Lowest level of a polyomino of 19 squares with free and attractive walls

· · A B C D E
· F G H · · ·
· I J K · · ·
L M N O · · ·
P Q R S · · ·

In the union of these 19 unit squares, a particle has the energy ∫|∇ψ|² + ∮αψ², so that ∂ψ/∂n + αψ = 0 on the boundary. Here α = −0.5 along the top of L and the top of F; and α = 0 (free, or Neumann) on every other wall. Bound the lowest eigenvalue λ, in the continuum. Also bound s = ∫ψ² over the walls with α = −0.5, for the normalized ground state.

Bounds are rounded outwards (lower ones down, upper ones up). Gaps and the bounds on s come from the printed numbers.

A constant ψ gives λ ≤ (−0.5×2)/19 = −1/19. Along a straight run of squares, the energy per unit probability is at least the lowest level of an interval with the same length and end coefficients.

direction | runs | length | α at the ends | level ≥
along x | ABCDE | 5 | 0, 0 | 0
along x | FGH, IJK | 3 | 0, 0 | 0
along x | LMNO, PQRS | 4 | 0, 0 | 0
along y | AGJNR, BHKOS | 5 | 0, 0 | 0
along y | C, D, E | 1 | 0, 0 | 0
along y | FIMQ | 4 | −0.5, 0 | −0.2667
along y | LP | 2 | −0.5, 0 | −0.3599

No square's two runs are cheaper than L's, so slicing gives λ ≥ −0.3599.

From above, try a piecewise bilinear ψ with these corner values:

 ·  · 10 10  8  7  6  6
 · 18 13 10  9  7  6  6
 · 13 12 10 10  ·  ·  ·
19 14 11 10 10  ·  ·  ·
13 12 11 10  9  ·  ·  ·
12 12 11 10  9  ·  ·  ·

Summed over A to S, ∫|∇ψ|² = (36 + 16 + 16 + 6 + 0 + 124 + 40 + 4 + 28 + 16 + 0 + 166 + 34 + 6 + 4 + 4 + 6 + 6 + 6)/6 = 259/3 and ∫ψ² = (4176 + 3088 + 2170 + 1524 + 1296 + 7114 + 4576 + 3424 + 5638 + 4168 + 3600 + 7648 + 5200 + 3972 + 3424 + 5404 + 4764 + 3972 + 3252)/36 = 39205/18. The integral of ψ² is 1550/3 where α = −0.5. So λ ≤ −3096/39205 ≤ −0.07896.

Hersch's method gives each shared edge its own number p, and adds p∫ψ² over that edge to the energy on one side and −p∫ψ² on the other, which changes nothing in total. Each square then separates into intervals with these Robin coefficients at their ends (α at walls), and λ is at least the lowest square's level. The table gives each interval's two coefficients and its ground state, with rounded constants and coordinates measured within the square, and adds up the exact levels, each rounded down.

square | x ends: ground state | y ends: ground state | level ≥
A | (0, 0.161): cos(0.391x) | (−0.232, 0): cosh(0.501(1−y)) | 0.1527 − 0.2512 = −0.0985
B | (−0.161, 0.23): cos(0.177x + 0.74) | (−0.124, 0): cosh(0.360(1−y)) | 0.0312 − 0.1293 = −0.0981
C | (−0.23, 0.174): cosh(0.313(1−x) + 0.63) | (0, 0): 1 | −0.0979
D | (−0.174, 0.095): cosh(0.313(1−x) + 0.31) | (0, 0): 1 | −0.0981
E | (−0.095, 0): cosh(0.313(1−x)) | (0, 0): 1 | −0.0981
F | (0, 0.437): cos(0.617x) | (0.151, −0.5): cosh(0.692y + 0.22) | 0.3801 − 0.4785 = −0.0984
G | (−0.437, 0.156): cosh(0.620(1−x) + 0.26) | (0.067, 0.232): cos(0.534y − 0.12) | −0.3843 + 0.2855 = −0.0988
H | (−0.156, 0): cosh(0.406(1−x)) | (−0.05, 0.124): cos(0.257y + 0.19) | −0.1645 + 0.0661 = −0.0984
I | (0, 0.176): cos(0.408x) | (−0.107, −0.151): cosh(0.514y − 0.21) | 0.1661 − 0.2642 = −0.0981
J | (−0.176, 0.145): cosh(0.239(1−x) + 0.70) | (0.028, −0.067): cosh(0.204y + 0.14) | −0.0572 − 0.0415 = −0.0987
K | (−0.145, 0): cosh(0.390(1−x)) | (0.005, 0.05): cos(0.233y − 0.021) | −0.1523 + 0.0542 = −0.0981
L | (0, 0.391): cos(0.587x) | (0.199, −0.5): cosh(0.666y + 0.31) | 0.3449 − 0.4438 = −0.0989
M | (−0.391, 0.156): cosh(0.566(1−x) + 0.28) | (0.119, 0.107): cos(0.471y − 0.25) | −0.3206 + 0.2217 = −0.0989
N | (−0.156, 0.097): cosh(0.275(1−x) + 0.37) | (0.006, −0.028): cosh(0.149y + 0.040) | −0.0757 − 0.0224 = −0.0981
O | (−0.097, 0): cosh(0.317(1−x)) | (0.007, −0.005): cos(0.0443y − 0.16) | −0.1003 + 0.0019 = −0.0984
P | (0, 0.119): cos(0.338x) | (0, −0.199): cosh(0.461y) | 0.1144 − 0.2130 = −0.0986
Q | (−0.119, 0.164): cos(0.158x + 0.64) | (0, −0.119): cosh(0.352y) | 0.0251 − 0.1239 = −0.0988
R | (−0.164, 0.089): cosh(0.303(1−x) + 0.30) | (0, −0.006): cosh(0.0775y) | −0.0919 − 0.0061 = −0.0980
S | (−0.089, 0): cosh(0.303(1−x)) | (0, −0.007): cosh(0.0838y) | −0.0918 − 0.0071 = −0.0989

Hence λ ≥ −0.0989, set by L, M and S. Subdividing tightens this. Each row below uses the optimal p on its grid for the lower bound, and Rayleigh–Ritz with piecewise biquadratic functions for the upper one. Graded parts grow as 1:3:5:… from both ends.

parts per side | numbers p | functions | lower | upper | gap/(−upper) | time
1 | 26 | 101 | −0.0985 | −0.0899 | 9.6% | 10 ms
2 equal | 128 | 353 | −0.0945 | −0.0908 | 4.1% | 20 ms
4 graded | 560 | 1313 | −0.0925 | −0.0914 | 1.2% | 60 ms
8 graded | 2336 | 5057 | −0.09180 | −0.09152 | 0.31% | 0.2 s
16 graded | 9536 | 19841 | −0.091614 | −0.091544 | 0.076% | 1.1 s

If α = −0.5 is changed to β, the old ground state shows that the new level is at most −0.091544 + (β + 0.5)s.

β | lower | upper | hence
−0.75 | −0.19474 | −0.19433 | s ≤ 0.413
−0.55 | −0.10770 | −0.10754 | s ≤ 0.324
−0.45 | −0.077385 | −0.077293 | s ≥ 0.283
−0.25 | −0.033943 | −0.033921 | s ≥ 0.230

The best biquadratic trial state has s = 0.302, with 55.1% along the top of L and 44.9% along the top of F.